Young-diagram inequalities for the SU(5) J₂–J₃ chain

For each n ∈ ℤ, the site aₙ has five states (colours), P swaps two sites, and

H = Σₙ [2 P(aₙ, aₙ₊₂) + 3 P(aₙ, aₙ₊₃)].

Bound the ground-state energy per site, e, in exact rationals.

Bounds are rounded outwards (lower ones down, upper ones up), but values after ≈ are rounded to the nearest. The gap and percentages come from the printed bounds.

Averaged over n, let x = ⟨P(aₙ, aₙ₊₂)⟩ and y = ⟨P(aₙ, aₙ₊₃)⟩, so that e = 2x + 3y. A block here is two groups of sites, with one coupling inside each and one between them. The sum P(A) of all swaps in a group equals Σ(column − row) over the boxes of its Young diagram, which has at most five rows and is written by row lengths. The swaps across are P(A; B) = P(A ∪ B) − P(A) − P(B), and α⊗β → γ gives the diagrams of A, B and A ∪ B. A block's lowest level is a linear inequality on the means, and a linear program combines these.

Single bonds give x ≥ −1 and y ≥ −1, so e ≥ −2 − 3 = −5. Such blocks of three, four, five or six gain nothing in x and y alone.

Bring in the uncoupled p = ⟨P(aₙ, aₙ₊₁)⟩, which must cancel in the end:
- 2P(a₁, a₂; a₄) − P(a₁, a₂) is least for [11]⊗[1] → [111], at 2(−3 + 1) − (−1) = −3, tied with [2]⊗[1] → [21], so 2x + 2y − p ≥ −3.
- P(a₁, a₂, a₅, a₆; a₃, a₄) − P(a₃, a₄) is least for [1111]⊗[2] → [21111], at (−9 + 6 − 1) − 1 = −5, tied with [211]⊗[11] → [21111], [211]⊗[2] → [2211] and [22]⊗[2] → [222], so 4x + 2y + p ≥ −5.
Then e = (1/3)(2x + 2y − p) + (1/3)(4x + 2y + p) + (5/3)y ≥ −1 − 5/3 − 5/3 = −13/3 ≈ −4.3333. An optimal point is x = −2/3, y = −1, p = −1/3.

Bring in the uncoupled q = ⟨P(aₙ, aₙ₊₆)⟩, which must cancel in the end:
- P(a₁, a₄, a₅; a₂, a₃, a₇) is least for [111]⊗[21] → [21111], at −9 + 3 − 0 = −6, tied with [21]⊗[111] → [21111], so 4x + 2y + 2p + q ≥ −6.
- 2P(a₁, a₇; a₄) − P(a₁, a₇) is least for [11]⊗[1] → [111], at 2(−3 + 1) − (−1) = −3, tied with [2]⊗[1] → [21], so 4y − q ≥ −3.
Then e = (1/2)(2x + 2y − p) + (1/4)(4x + 2y + 2p + q) + (1/2)y + (1/4)(4y − q) ≥ −3/2 − 3/2 − 1/2 − 3/4 = −17/4 = −4.25. An optimal point is x = −5/8, y = −1, p = −1/4, q = −1.

All two-group blocks of up to six among seven consecutive sites, with 6 unknowns, give e ≥ −655/157 ≈ −4.1720 from 6 inequalities, a separate certificate that is not printed. The uncoupled p and q were picked with hindsight, by trying subsets of the means in this program's certificate.

From above, take products of antisymmetrized blocks. A swap is −1 inside one, and between blocks its mean is the chance of equal colours. Periods of 1, 2, 3, 4 and 5 sites were searched.
- Single sites, repeated every four sites: give colour 1 to a₁, colour 2 to a₂, colour 3 to a₃ and colour 4 to a₄. Then x = 0 and y = 0, so e ≤ 0.
- Pairs, repeated every four sites: antisymmetrize a₁a₄ in colours {1, 2} and a₃a₆ in colours {3, 4}. Then x = 0 and y = (−2×1 + 2×0)/4 = −1/2, so e ≤ −3/2 = −1.5.
- Up to five sites, repeated every five sites: antisymmetrize a₁a₂a₃a₄a₅ in a singlet. Then x = (−3×1 + 2×1/5)/5 = −13/25 and y = (−2×1 + 3×1/5)/5 = −7/25, so e ≤ −47/25 = −1.88.

Numerically, weighted clusters of 7 sites certify e ≥ −3.762 (0.3 s), and a matrix-product state of bond dimension 32 certifies e ≤ −2.336 (9 s). The gap between the rational bounds −655/157 (from all two-group blocks) and −47/25 is 2.29, about 69% of the best upper bound's depth below the infinite-temperature energy of 1.

The matrix-product state has x = −0.336, y = −0.555, p = 0.132 and q = 0.062 (uncertified).